Building the Kantorovich potential of four atoms on 11 sites of a square lattice

A finite lattice model has four atoms, at most one per site. The sites are A (2,0), B (0,1), C (1,1), D (3,1), E (0,2), F (1,2), G (2,2), H (2,3), J (3,3), K (4,3), L (2,4):

      A
  B C   D
  E F G
      H J K
      L

The soft-core pair energy 200/(1 + r⁶/64) is rounded to w = 197, 178, 100, 68, 22, 16, 12, 6, 3, 3, 2 at squared distances r² = 1, 2, 4, 5, 8, 9, 10, 13, 16, 17, 20. The mean occupations are ρ = A 0.25, B 0.25, C 0.45, D 0.35, E 0.3, F 0.5, G 0.6, H 0.5, J 0.35, K 0.2, L 0.25. A plan is a mixture of configurations (lists of occupied sites) with these means, and V is the least mean repulsion of any plan. No quantum state with these occupations has less.

The pair energies are
   B   C   D   E   F   G   H   J   K   L
A 68 178 178  22  68 100  16  12   6   3
B    197  16 197 178  68  22   6   2   6
C        100 178 197 178  68  22   6  12
D             12  68 178  68 100  68  12
E                197 100  68  12   3  22
F                    197 178  68  12  68
G                        197 178  68 100
H                            197 100 197
J                                197 178
K                                     68

Given any potential u on the sites, call a configuration's repulsion minus its sum of u its net energy. If c is the lowest of the 330 net energies, averaging gives V ≥ c + Σ u_i ρ_i. Start from the potential of ρ less the one unit of charge nearest the site (its own first), rounded: u = A 141, B 167, C 325, D 208, E 204, F 385, G 434, H 331, J 248, K 98, L 144. The lowest is CDFJ, with c = 555 − 325 − 208 − 385 − 248 = −611, so V ≥ −611 + 1118.05 = 507.05.

If every lowest configuration has at most k atoms in a set S, but ρ(S) > k, raising u on S by δ gains δ(ρ(S) − k), until a fuller configuration ties. Each step scans many sets for an S with a large gain. It lists the configurations that are lowest, then one that ties with them soonest and its present net energy.
1. S = BCEFGHJL has ρ = 3.2 but gets 3 from CDFJ. CEHJ has 4 there, at 545 − 325 − 204 − 331 − 248 = −563, so δ = 48. Now u = (141, 215, 373, 208, 252, 433, 482, 379, 296, 98, 192), c = −755, V ≥ 516.65.
2. S = BDEFGHJKL has ρ = 3.3 but gets 3 from CDFJ, CEHJ. BDGH has 4 there, at 549 − 215 − 208 − 482 − 379 = −735, so δ = 20. Now u = (141, 235, 373, 228, 272, 453, 502, 399, 316, 118, 212), c = −815, V ≥ 522.65.
3. S = K has ρ = 0.2 but gets none from BDGH, CDFJ, CEHJ. BGHK has 1 there, at 457 − 235 − 502 − 399 − 118 = −797, so δ = 18. Now u = (141, 235, 373, 228, 272, 453, 502, 399, 316, 136, 212), c = −815, V ≥ 526.25.
4. S = AFGL has ρ = 1.6 but gets at most 1 from BDGH, BGHK, CDFJ, CEHJ. AEGH has 2 there, at 503 − 141 − 272 − 502 − 399 = −811, so δ = 4. Now u = (145, 235, 373, 228, 272, 457, 506, 399, 316, 136, 216), c = −819, V ≥ 528.65.
5. S = CGHJL has ρ = 2.15 but gets 2 from AEGH, BDGH, BFGJ, BGHK, CDFJ, CFKL. CFJL has 3 there, at 545 − 373 − 457 − 316 − 216 = −817, so δ = 2. Now u = (145, 235, 375, 228, 272, 457, 508, 401, 318, 136, 218), c = −823, V ≥ 528.95.
6. S = CG has ρ = 1.05 but gets 1 from AEGH, BDGH, BFGJ, BGHK, CDFJ, CFJL, CFKL. CFGJ has 2 there, at 840 − 375 − 457 − 508 − 318 = −818, so δ = 5. Now u = (145, 235, 380, 228, 272, 457, 513, 401, 318, 136, 218), c = −828, V ≥ 529.2.
7. S = DEFGHJKL has ρ = 3.05 but gets 3 from AEGH, BDGH, BFGJ, BGHK, CDFJ, CFGJ, CFGK, CFJL, CFKL. DEFJ has 4 there, at 457 − 228 − 272 − 457 − 318 = −818, so δ = 10. Now u = (145, 235, 380, 238, 282, 467, 523, 411, 328, 146, 228), c = −858, V ≥ 529.7.

The lowest configurations can now be mixed into ρ, and such a plan attains the bound:
probability | configuration | repulsion | sum of u
0.25 | AEGH | 22 + 100 + 16 + 100 + 68 + 197 = 503 | 1361
0.2 | BDGH | 16 + 68 + 22 + 178 + 68 + 197 = 549 | 1407
0.15 | CFKL | 197 + 6 + 12 + 12 + 68 + 68 = 363 | 1221
0.1 | CDFJ | 100 + 197 + 22 + 68 + 100 + 68 = 555 | 1413
0.1 | CFGJ | 197 + 178 + 22 + 197 + 68 + 178 = 840 | 1698
0.1 | CFJL | 197 + 22 + 12 + 68 + 68 + 178 = 545 | 1403
0.05 | BGHK | 68 + 22 + 2 + 197 + 68 + 100 = 457 | 1315
0.05 | DEFJ | 12 + 68 + 100 + 197 + 12 + 68 = 457 | 1315
Hence V = 0.25·503 + 0.2·549 + 0.15·363 + 0.1·555 + 0.1·840 + 0.1·545 + 0.05·457 + 0.05·457 = 529.7, which is 254.24 below the mean field, Σ_{i<j} w_ij ρ_i ρ_j = 783.94. Relative to that 254.24, the gap was 8.9% initially, 2.8% after step 2, 0.41% after step 4 and 0.20% after step 6.

Since c doesn't depend on ρ, the same u is a tangent bound for every other density:
charge moved | tangent bound | exact | an optimal plan
0.1 from J to H | 529.7 + 0.1·83 = 538 | 538.3 | 0.25 AEGH + 0.25 BDGH + 0.2 CFKL + 0.1 CFGJ + 0.1 CFHJ + 0.05 CDFL + 0.05 DEFJ
0.2 from C to K | 529.7 − 0.2·234 = 482.9 | 486.2 | 0.2 CDFJ + 0.2 FGKL + 0.15 AEGH + 0.15 BGHK + 0.1 AEHJ + 0.1 BDGH + 0.05 CFKL + 0.05 DEFJ
0.2 from L to G | 529.7 + 0.2·295 = 588.7 | 588.7 | 0.25 AEGH + 0.2 BDGH + 0.2 CFGJ + 0.1 CDFJ + 0.1 CFGK + 0.05 BGHK + 0.05 CFKL + 0.05 DEFJ
0.25 from B to E | 529.7 + 0.25·47 = 541.45 | 544.7 | 0.25 AEGH + 0.15 CFHJ + 0.15 DEGL + 0.1 CFGK + 0.1 DEFJ + 0.05 CDFJ + 0.05 CDFL + 0.05 CEHJ + 0.05 CGHK + 0.05 FGKL